Partition function of an Ising spin glass on a random cubic graph

Spins σ = ±1 on sites a to j have H = −ΣJσσ′ over 15 bonds.
J = 1: ab, de, fi
J = −1: gh, ij
J = 3: ac, ag, bj, fj
J = −3: bd, cf, ch, dg, eh, ei
Bound ln Z at kT = 3.

Bounds are rounded outwards (lower ones down, upper ones up), and the gaps between them come from the printed numbers.

As a trial state, keep only the tree ac, ag, bd, bj, cf, ch, dg, eh, ei. Correlations multiply along it, with t₁ = tanh(1/3) = 0.3215 and t₃ = tanh(1) = 0.7616, so the other bonds' J⟨σσ⟩ are: ab via gd, t₃³; de via gach, −t₃⁵; fi via che, t₃⁴; fj via cagdb, −3t₃⁶; gh via ac, t₃³; ij via ehcagdb, t₃⁸. Gibbs–Bogoliubov adds (2t₃³ + t₃⁴ − t₃⁵ − 3t₃⁶ + t₃⁸)/T to 10 ln 2 + 9 ln cosh(1), so ln Z ≥ 10.999. Retuning the tree's correlations gives 11.040, with ch moving most, to −0.86.

If a random tree contains each bond with probability ρ, then H is the mean of tree models with couplings J/ρ, and convexity bounds ln Z from above. With the two trees
ab, ac, bd, bj, ch, ei, fi, gh, ij
ag, bd, cf, ch, de, dg, eh, ei, fj
equally likely, ln Z ≤ 10 ln 2 + (5/2) ln cosh(2/3) + (7/2) ln cosh(2) + 3 ln cosh(1) ≤ 13.390. Weighting all spanning trees by Π|J| makes ρ = |J| times the effective resistance: it runs from about 0.35 on ab to about 0.77 on ei. The unrounded values give 13.072.

Any n sites can hold Σρ ≤ n − 1, and within that limit the best ρ evens out |J|/ρ. The densest part is the whole graph, with Σ|J| = 35 for nine tree bonds. So ln Z ≤ 10 ln 2 + 9 ln cosh(35/27) ≤ 13.010, whatever the signs.

Splitting Z by the relative signs of some spins merges them into one, which feels the sum of their fields. Each line bounds one branch's ln Z with its own best ρ, after any constant ΣJσσ′/T among the merged spins.
f = j: field 3b − 3c; 1 + 9 ln 2 + 7 ln cosh(9/7) + ln cosh(1) ≤ 12.3357
f = −j: field −3b − 3c + 2i; −1 + 9 ln 2 + 8 ln cosh(4/3) ≤ 10.8973
f = j = a: field 4b + 3g; 1 + 8 ln 2 + 3 ln cosh(13/9) + 3 ln cosh(1) + ln cosh(2/3) ≤ 10.471
f = j = −a: field 2b − 6c − 3g; 1 + 8 ln 2 + ln cosh(2) + 5 ln cosh(19/15) + ln cosh(1) ≤ 11.554
f = −j = a: field −2b + 3g + 2i; −1 + 8 ln 2 + 3 ln cosh(11/9) + 3 ln cosh(10/9) + ln cosh(1) ≤ 8.379
f = −j = −a: field −4b − 6c − 3g + 2i; −1 + 8 ln 2 + ln cosh(2) + 6 ln cosh(13/9) ≤ 10.703
f = j = a = d: field b + e; 1 + 7 ln 2 + 3 ln cosh(1) + 3 ln cosh(1/3) ≤ 7.318
f = j = a = −d: field 7b − e + 6g; 1 + 7 ln 2 + ln cosh(7/3) + ln cosh(2) + 3 ln cosh(1) + ln cosh(2/3) ≤ 10.336
f = j = −a = d: field −b − 6c + e − 6g; 1 + 7 ln 2 + 2 ln cosh(2) + 2 ln cosh(4/3) + ln cosh(1) + ln cosh(1/3) ≤ 10.406
f = j = −a = −d: field 5b − 6c − e; 1 + 7 ln 2 + ln cosh(2) + ln cosh(5/3) + 2 ln cosh(7/6) + ln cosh(1) + ln cosh(1/3) ≤ 9.807
f = −j = a = d: field −5b + e + 2i; −1 + 7 ln 2 + ln cosh(5/3) + 4 ln cosh(1) + ln cosh(1/3) ≤ 6.651
f = −j = a = −d: field b − e + 6g + 2i; −1 + 7 ln 2 + ln cosh(2) + 3 ln cosh(10/9) + ln cosh(1) + ln cosh(1/3) ≤ 7.228
f = −j = −a = d: field −7b − 6c + e − 6g + 2i; −1 + 7 ln 2 + ln cosh(7/3) + 2 ln cosh(2) + 3 ln cosh(13/9) ≤ 10.568
f = −j = −a = −d: field −b − 6c − e + 2i; −1 + 7 ln 2 + ln cosh(2) + 3 ln cosh(4/3) + 2 ln cosh(1/3) ≤ 7.409
The table sums Z over these branches and those of further splits, giving each its own retuned tree for the lower bound. The spins are picked greedily for the upper bound, in an untimed search. Gaps are relative to ln Z − 10 ln 2, which by enumeration is 4.459.
spins merged | ln Z ≥ | ln Z ≤ | gap | time
fj | 11.084 | 12.549 | 33% | 0.1 s
fja | 11.270 | 12.146 | 20% | 0.1 s
fjad | 11.368 | 11.746 | 8.5% | 0.2 s
fjadh | 11.383 | 11.428 | 1.0% | 0.2 s
fjadhe | 11.389 | 11.390 | 0.022% | 0.07 s

Of one ring of 3 bonds, that one is frustrated; of three rings of 4 bonds, dehg is frustrated. Enumeration gives the levels −27 (×2), −25 (×8), −23 (×4), −21 (×4), … and ln Z = 11.390. Bethe's choice ρ = 1 gives 11.542, which the bounds already show to be too high. At other temperatures, without branching, ln Z is bounded as follows.
T | tree ≥ | exact | reweighted ≤
12 | 7.21 | 7.26 | 7.40
6 | 8.04 | 8.20 | 8.71
3/2 | 19.20 | 19.52 | 24.08
3/4 | 36.84 | 36.95 | 47.37